Counting the bound states of a sum of exponentials

A particle in three dimensions has H = −∇² + V with V = −20e^(−2r) + 16e^(−3r) (ħ²/2m = 1). How many levels E₀ < E₁ < … lie below the continuum among s states? Also enclose the highest of them.

Bounds are rounded outwards (lower ones down, upper ones up). Gaps and percentages come from the rounded numbers as printed.

All levels below are those among s states. On u = rψ, with u(0) = 0, H acts as −u″ + Vu. Put z = 1 − e^(−r) ∈ (0, 1), so that z′ = 1 − z and V = −4 − 8z + 28z² − 16z³. The continuum starts at 0, which is also the min–max value of any level that doesn't exist.

The Hulthén potential V₀ = −4/z has levels eₙ = −(4 + (n + 1)²)²/(2n + 2)² while (n + 1)² < 4, and a continuum from −4. Since
  z(V − V₀ − 4) = 4 − 8z − 8z² + 28z³ − 16z⁴ = (1 − z)[16z(z − 1/2)² + 4(1 − z)²] ≥ 0
min–max gives E₁ ≥ −4 + 4 = 0. So there is at most one level among s states.

Take u = (1 + 3z/2)φ with φ = z e^(−5r/6), so that u′/φ = 1/z + 7/6 − 17z/4. Averaging over the normalized φ², ⟨zⁿ⁺¹⟩/⟨zⁿ⟩ = 3(n + 3)/(3n + 14), so ⟨1/z²⟩ = 44/9, ⟨1/z⟩ = 11/6, ⟨z⟩ = 9/14, ⟨z²⟩ = 54/119, ⟨z³⟩ = 81/238, ⟨z⁴⟩ = 729/2737 and ⟨z⁵⟩ = 2187/10166. Then
  norm = ⟨1 + 3z + 9z²/4⟩ = 1 + 27/14 + 243/238 = 470/119
  kinetic = ⟨1/z² + 7/(3z) − 257/36 − 119z/12 + 289z²/16⟩ = 44/9 + 77/18 − 257/36 − 51/8 + 459/56 = 485/126
  potential = ⟨−4 − 20z − 5z² + 50z³ + 15z⁴ − 36z⁵⟩ = −4 − 90/7 − 270/119 + 2025/119 + 10935/2737 − 39366/5083 = −208456/35581
and E₀ ≤ (485/126 − 208456/35581)/(470/119) < −0.5087. That is below 0, so the count among s states is exactly one.

For real W(r), integrating ‖u′ + Wu‖² by parts gives H = A†A + U, with A = d/dr + W and U = V + W′ − W² (it is enough to treat u that vanish near r = 0). As A†A ≥ 0, E₀ ≥ inf U, and a number lies under U if the difference can be written with no negative term. With W = a/z + b, U = −(a² + a)/z² + (a − 2ab)/z − b² − 4 − 8z + 28z² − 16z³, and inf U is largest near a = −1.00 and b = 1.79. For W = 2 − 1/z,
  W′ = 1/z² − 1/z and W² = 1/z² − 4/z + 4
  U = 3/z − 8 − 8z + 28z² − 16z³
  z(U + 6/5) = 3 − 34z/5 − 8z² + 28z³ − 16z⁴ = (z − 3/5)²[(1 − z)(36/5 + 16z) + 28/25] + 3/625 + 2z/125 ≥ 0
so E₀ ≥ −6/5 = −1.2.

So −1.2000 ≤ E₀ ≤ −0.5087, a gap of 135% of its binding energy. Numerically (uncertified) E₀ ≈ −0.51120. On the same scale the lower bound misses it by 135%, and the upper by 0.49%.